A sum of squares for two coupled anharmonic coordinates

(a) A particle in two dimensions has H = −∇² + V with V = x⁴/2 + 2y⁴ + x²y/2 + x²/2 (ħ²/2m = 1). E₀ is its lowest energy. Enclose E₀ between a sum of squares and a Gaussian.
(b) As in (a), with V = x⁴/2 + 2y⁴ + 2x²y + x²/2.

Bounds are rounded outwards (lower ones down, upper ones up). Gaps and percentages come from the rounded numbers as printed.

(a) For any real vector field W, H = ΣAᵢ†Aᵢ + U with Aᵢ = ∂ᵢ + Wᵢ and U = V + div W − |W|². So E₀ ≥ min U.

W = (x, y) has div W = 2 and |W|² = x² + y², so
  U = x⁴/2 + 2y⁴ + x²y/2 − x²/2 − y² + 2
    = (1/2)(x² + y/2 − 1/2)² + 2(y² − 3/8)² + (3/8)(y + 1/3)² + 149/96
and E₀ ≥ 149/96 > 1.55.

W = (x, 4y/3 + 1/12) has div W = 7/3 and |W|² = x² + 16y²/9 + 2y/9 + 1/144, so
  U = x⁴/2 + 2y⁴ + x²y/2 − x²/2 − 16y²/9 − 2y/9 + 335/144
    = (1/2)(x² + y/2 − 1/2)² + 2(y² − 35/72)² + (1/24)(y + 1/3)² + 4469/2592
and E₀ ≥ 4469/2592 > 1.72.

Upper bound. Let ψ² be Gaussian with variances (α, β) and mean (0, y₀), so that its kinetic energy is 1/(4α) + 1/(4β). Here ⟨V⟩ = 3α²/2 + 2y₀⁴ + 12y₀²β + 6β² + y₀α/2 + α/2. With α = 1/3, β = 1/4 and y₀ = −1/30, E₀ ≤ (3/4 + 1) + (1/6 + 76613/202500 − 1/180 + 1/6) < 2.46.

So 1.72 ≤ E₀ ≤ 2.46, a gap of 31% of the zero-point energy. Numerically (uncertified) E₀ ≈ 2.385. On the same scale the lower bounds 1.55 and 1.72 miss it by 35% and 28%, and the upper by 3.1%.

(b) W = (x/2, y/2) has div W = 1 and |W|² = x²/4 + y²/4, so
  U = x⁴/2 + 2y⁴ + 2x²y + x²/4 − y²/4 + 1
    = (1/2)(x² − y² − 3/4)² + (3/2)(y² − 1/3)² + (xy + x)² + 53/96
and E₀ ≥ 53/96 > 0.55.

W = (x/2, y + 1/4) has div W = 3/2 and |W|² = x²/4 + y² + y/2 + 1/16, so
  U = x⁴/2 + 2y⁴ + 2x²y + x²/4 − y² − y/2 + 23/16
    = (1/2)(x² − 2y²/3 + 2y/3 − 5/12)² + (16/9)(y² + y/8 − 29/64)² + (2/3)(xy + x)² + (1/12)(y − 1/8)² + 63/64
and E₀ ≥ 63/64 > 0.98.

W = (3x/4, 5x²/8 + 3y/2) has div W = 9/4 and |W|² = 25x⁴/64 + 15x²y/8 + 9x²/16 + 9y²/4, so
  U = 7x⁴/64 + 2y⁴ + x²y/8 − x²/16 − 9y²/4 + 9/4
    = (7/64)(x² + 4y/7 − 2/7)² + 2(y² − 29/48)² + (11/84)(y + 3/22)² + 19117/12672
and E₀ ≥ 19117/12672 > 1.50.

Upper bound. Here ⟨V⟩ = 3α²/2 + 2y₀⁴ + 12y₀²β + 6β² + 2y₀α + α/2. With α = 1/2, β = 1/4 and y₀ = −1/8, E₀ ≤ (1/2 + 1) + (3/8 + 865/2048 − 1/8 + 1/4) = 4961/2048 < 2.43.

So 1.50 ≤ E₀ ≤ 2.43, a gap of 41% of the zero-point energy. Numerically (uncertified) E₀ ≈ 2.291. On the same scale the lower bounds 0.55, 0.98 and 1.50 miss it by 76%, 57% and 35%, and the upper by 6.1%.